Thermal magnetization of the spin-½ Heisenberg antiferromagnet in a field on the square lattice at T = 8

The infinite square lattice has a site at each integer (x,y). Bonds join sites that differ by (1,0) or (0,1). Each site has Pauli matrices σ = (X, Y, Z), and H is the sum of σᵢ·σⱼ over bonds and −4 Zᵢ over sites. Bound ⟨Z₁⟩, where spin 1 is on the site at (0,0), in any equilibrium state at temperature T = 8 that has all of H's symmetries.

Bounds are rounded outwards (lower ones down, upper ones up), unless marked "about". Gaps come from the printed numbers.

In equilibrium no local operator a can lower the free energy, which gives the energy–entropy balance ⟨a†[H,a]⟩/T ≥ ⟨a†a⟩ ln(⟨a†a⟩/⟨aa†⟩). The right side is convex, and so at least its tangent (1 + t)⟨a†a⟩ − c⟨aa†⟩ whenever c ≥ eᵗ.

Number the nearby sites 2 = (1,0), 3 = (−1,0), 4 = (0,1), 5 = (0,−1), 6 = (2,0), 7 = (1,1), 8 = (1,−1). Then [H, X₁] = −2iZ₁Y₂ − 2iZ₁Y₃ + 2iY₁Z₂ + 2iY₁Z₃ − 2iZ₁Y₄ − 2iZ₁Y₅ + 2iY₁Z₄ + 2iY₁Z₅ − 8iY₁ and [H, Z₁] = −2iY₁X₂ − 2iY₁X₃ + 2iX₁Y₂ + 2iX₁Y₃ − 2iY₁X₄ − 2iY₁X₅ + 2iX₁Y₄ + 2iX₁Y₅, and so on. Symmetry, with complex conjugation, reduces the averages needed below to m₁ = ⟨Z₁⟩, m₂ = ⟨X₁X₂⟩, m₃ = ⟨Z₁Z₂⟩, m₄ = ⟨X₂X₃⟩, m₅ = ⟨X₂X₄⟩, m₆ = ⟨Z₁Z₂Z₃⟩, m₇ = ⟨Z₁Z₂Z₄⟩, m₈ = ⟨Z₂Z₃⟩, m₉ = ⟨Z₂Z₄⟩, m₁₀ = ⟨X₁X₂Z₃⟩ and m₁₁ = ⟨X₁X₂Z₄⟩. Each inequality is scaled to whole numbers.

For a lower bound:
a = X₂ + iY₂ − X₁Z₂ − iY₁Z₂ has ⟨a†a⟩ = 4 − 4m₁ − 4m₂, ⟨aa†⟩ = 4 + 4m₁ + 4m₂ and ⟨a†[H,a]⟩ = −24 + 56m₁ − 32m₂ − 32m₃ + 8m₄ + 16m₅, and with t = 1/4, c = 9/7 gives −20 + 120m₁ + 43m₂ − 28m₃ + 7m₄ + 14m₅ ≥ 0.
a = X₂ + iY₂ + Z₁X₂ + iZ₁Y₂ has ⟨a†a⟩ = 4 − 4m₃, ⟨aa†⟩ = 4 + 8m₁ + 4m₃ and ⟨a†[H,a]⟩ = −24 + 24m₁ − 64m₂ − 8m₆ − 16m₇ + 8m₈ + 16m₉, and with t = 1/4, c = 9/7 gives −20 + 93m₁ − 56m₂ + 71m₃ − 7m₆ − 14m₇ + 7m₈ + 14m₉ ≥ 0.
a = X₂ − X₁Z₂ − iY₁ + iZ₁Y₂ has ⟨a†a⟩ = 4 − 4m₃, ⟨aa†⟩ = 4 + 4m₃ and ⟨a†[H,a]⟩ = 8 − 32m₃ + 8m₈ + 16m₉ − 16m₁₀ − 32m₁₁, and with t = 1/2, c = 5/3 gives 5 + 26m₃ + 3m₈ + 6m₉ − 6m₁₀ − 12m₁₁ ≥ 0.
a = X₁X₂ + iX₁Y₂ + iY₁X₂ − Y₁Y₂ has ⟨a†a⟩ = 4 − 8m₁ + 4m₃, ⟨aa†⟩ = 4 + 8m₁ + 4m₃ and ⟨a†[H,a]⟩ = −64 + 176m₁ − 48m₂ − 112m₃ + 16m₆ + 32m₇ − 16m₈ − 32m₉ + 16m₁₀ + 32m₁₁, and with t = −1/2, c = 5/8 gives −15 + 62m₁ − 12m₂ − 27m₃ + 4m₆ + 8m₇ − 4m₈ − 8m₉ + 4m₁₀ + 8m₁₁ ≥ 0.
The positive operator (1 − X₂X₄)(1 − Y₂Y₄) gives 1 − 2m₅ − m₉ ≥ 0.
Added with weights 7, 4, 4, 7, 23, these make −282 + 1646m₁ − 7m₂ + 3m₃ + 49m₄ + 52m₅ + 12m₈ + m₉ + 4m₁₀ + 8m₁₁ ≥ 0. As no m exceeds 1 in size, m₁ ≥ 73/823, about 0.089.

For an upper bound:
a = X₂ − iY₂ has ⟨a†a⟩ = 2 + 2m₁, ⟨aa†⟩ = 2 − 2m₁ and ⟨a†[H,a]⟩ = 16 − 16m₂ − 16m₃, and with t = 1, c = 11/4 gives 7 − 19m₁ − 4m₂ − 4m₃ ≥ 0.
The positive operator (1 + X₁X₃)(1 + Y₁Y₃) gives 1 + 2m₂ − m₃ ≥ 0.
The positive operator (1 − Z₃)(1 − Z₁) gives 1 − 2m₁ + m₃ ≥ 0.
Added with weights 1, 2, 6, these make 15 − 31m₁ ≥ 0. So m₁ ≤ 15/31, about 0.484.

Imposing this for every a on k connected sites, at 12 equally spaced t up to ±1.375, with stationarity and positive density matrices on k + 1 sites, is a semidefinite program. Gaps are relative to the last interval's midpoint, 0.296.
k | shapes of k sites | unknown averages | m₁ ≥ | m₁ ≤ | gap | time
1 | 1 | 3 | −0.138 | 0.483 | 210% | 0.05 s
2 | 1 | 13 | 0.180 | 0.381 | 68% | 0.1 s
3 | 2 | 75 | 0.225 | 0.366 | 48% | 2 s

At k = 3, the range is [−1.000, 1.000] without the balance inequalities, [0.205, 0.560] with only the negative t, [0.203, 0.366] with only the positive t, and [0.222, 0.371] with four t up to ±1.125. Leaving out stationarity changes neither end by as much as 0.001. At other temperatures, with the t spaced to suit, it is [0.104, 0.116] at T = 32, [0.171, 0.214] at T = 16, [0.186, 0.541] at T = 4 and [0.098, 0.659] at T = 2.